The equation of state of the Hubbard model on a chain with pentagons and five sites per cell

Spin-½ electrons move on an infinite one-dimensional lattice with sites A, B, C, D and E in each cell. Each cell's bonds, with the far end's cell offset in brackets, are of four types:
  α: A–E
  β: B–C, C–B(1)
  γ: B–E, B–A(1)
  δ: C–D
Coordination numbers are 2 for A and E, 4 for B, 3 for C, and 1 for D.

  H = −Σ_bonds t T_ij + Σ_sites U d_i,

with T_ij = Σ_σ (c†_iσ c_jσ + h.c.), n_i = n_i↑ + n_i↓ and d_i = n_i↑ n_i↓. Here t = 1 and U = 4. Let e(n) be the ground-state energy per site at n electrons per site. What do bounds on it prove about the chemical potential, the charge gap at n = 6/5 and phase separation?

Bounds are rounded outwards (lower ones down, upper ones up), and the lines' intercepts down. Percentages come from the printed numbers.

Lower bounds come from Anderson's argument. In a symmetry-averaged state equivalent terms have equal means, so one cell of H − μ Σ n_i has the same mean as any cluster operator h with the same total coefficient for each type of term. That mean is at least the lowest level of h over all particle numbers, or the sum of these if several clusters share h. The equivalent sites are A ~ E. The coefficients are optimized on the sites B0 C0 A1 E1 (I) and B0 C0 D0 B1 (II), and then on B0 C0 D0 E0 A1 B1 E1, there with T_ij and S_i·S_j allowed on further pairs (S_i the spin at i), in 1 s a point. Sites are named by position, so B1 is site B of cell 1. Upper bounds are from matrix-product states of bond dimension up to 56. The gap between the two is given relative to the energy that the upper bound gains over uncorrelated sites, filled at random so as to minimize just the on-site terms.

At n = 6/5, with sites numbered from 1 as listed, the coefficients on four sites, at μ = 3.45, round to
  h on I = −T_34 − 0.68 T_12 − 2 T_13 + 6.78 d_3 + 1.22 d_4 + 3.46 d_1 + 0.53 d_2 − 5.93 n_3 − 0.97 n_4 − 3.05 n_1 − 0.43 n_2.
  h on II = −1.32(T_12 + T_24)/2 − T_23 + 0.54(d_1 + d_4)/2 + 3.47 d_2 + 4 d_3 − 0.4(n_1 + n_4)/2 − 3.02 n_2 − 3.45 n_3.
With 0, 1, 2, … electrons the lowest levels are about 0.00, −7.10, −11.59, −12.75, −13.526, −13.531, −13.26, −11.70, −8.77 on I; 0.00, −4.35, −7.61, −8.39, −8.567, −8.569, −8.534, −7.51, −5.73 on II. The proved minima give e ≥ [−13.5307 − 8.5693 + 3.45 × 6]/5 = −0.280.

The table's other lower bounds, including all those on 7 sites, come from separate certificates that are not shown. Unless stated otherwise, what follows uses the better lower bound in each row. Each certificate holds at every density, as a line of slope μ below e(n).
n | lower bound, 4 sites | lower bound, 7 sites | upper bound | uncorrelated sites | gap | the better bound's line
1/5 | −0.551 | −0.525 | −0.486 | 0 | 8.0% | −0.059 − 2.33n
2/5 | −0.962 | −0.799 | −0.737 | 0 | 8.4% | −0.495 − 0.761n
4/5 | −1.080 | −0.899 | −0.819 | 0 | 9.8% | −1.103 + 0.255n
1 | −0.877 | −0.694 | −0.619 | 0 | 12% | −2.708 + 2.014n
6/5 | −0.280 | −0.146 | −0.061 | 0.800 | 9.9% | −4.363 + 3.514n
8/5 | 1.438 | 1.597 | 1.634 | 2.400 | 4.8% | −7.175 + 5.482n
9/5 | 2.649 | 2.733 | 2.752 | 3.200 | 4.2% | −8.048 + 5.989n
Exactly, e(0) = 0 and e(2) = 4.

Since e is convex, its slopes on either side of n lie between those of any chords to a lower and a higher density. The best chords give:
  n = 1/5: μ ≥ (−0.525 − 0)/0.2 ≥ −2.63 and μ ≤ (−0.737 + 0.525)/0.2 ≤ −1.06
  n = 2/5: μ ≥ (−0.799 + 0.486)/0.2 ≥ −1.57 and μ ≤ (−0.819 + 0.799)/0.4 ≤ −0.05
  n = 4/5: μ ≥ (−0.899 + 0.737)/0.4 ≥ −0.41 and μ ≤ (−0.619 + 0.899)/0.2 ≤ 1.40
  n = 1: μ ≥ (−0.694 + 0.819)/0.2 ≥ 0.62 and μ ≤ (−0.061 + 0.694)/0.2 ≤ 3.17
  n = 6/5: μ ≥ (−0.146 + 0.619)/0.2 ≥ 2.36 and μ ≤ (1.634 + 0.146)/0.4 ≤ 4.45
  n = 8/5: μ ≥ (1.597 + 0.061)/0.4 ≥ 4.14 and μ ≤ (2.752 − 1.597)/0.2 ≤ 5.78
  n = 9/5: μ ≥ (2.733 − 1.634)/0.2 ≥ 5.49 and μ ≤ (4 − 2.733)/0.2 ≤ 6.34
The charge gap at n = 6/5, the jump of the slope, is at most 4.45 − 2.36 = 2.09. Chords cannot show that it is positive.

If two densities coexist, e is linear between them. That rules out these pairs, and any that enclose them:
  0 and 2/5: mixed with weights 1/2 and 1/2, they have energy at least −0.400, but e(1/5) ≤ −0.486;
  1/5 and 4/5: mixed with weights 2/3 and 1/3, they have energy at least −0.650, but e(2/5) ≤ −0.737;
  2/5 and 1: mixed with weights 1/3 and 2/3, they have energy at least −0.729, but e(4/5) ≤ −0.819;
  4/5 and 6/5: mixed with weights 1/2 and 1/2, they have energy at least −0.523, but e(1) ≤ −0.619;
  1 and 8/5: mixed with weights 2/3 and 1/3, they have energy at least 0.069, but e(6/5) ≤ −0.061;
  6/5 and 9/5: mixed with weights 1/3 and 2/3, they have energy at least 1.773, but e(8/5) ≤ 1.634;
  8/5 and 2: mixed with weights 1/2 and 1/2, they have energy at least 2.798, but e(9/5) ≤ 2.752.

At a given μ the density minimizes e − μn. A line a + sn and a trial value Φ of e − μn then require a + (s − μ)n ≤ Φ.
  At μ = −0.5 the state with n = 2/5 reaches −0.537, so n ≥ (−0.537 + 0.059)/(−2.33 + 0.5) ≥ 0.26 and n ≤ (−0.537 + 1.103)/(0.255 + 0.5) ≤ 0.75.
  At μ = 1 the state with n = 4/5 reaches −1.619, so n ≥ (−1.619 + 1.103)/(0.255 − 1) ≥ 0.69 and n ≤ (−1.619 + 2.708)/(2.014 − 1) ≤ 1.08.
  At μ = 2.5 the state with n = 1 reaches −3.119, so n ≥ (−3.119 + 1.103)/(0.255 − 2.5) ≥ 0.89 and n ≤ (−3.119 + 4.363)/(3.514 − 2.5) ≤ 1.23.
  At μ = 4.5 the state with n = 8/5 reaches −5.566, so n ≥ (−5.566 + 4.363)/(3.514 − 4.5) ≥ 1.22 and n ≤ (−5.566 + 7.175)/(5.482 − 4.5) ≤ 1.64.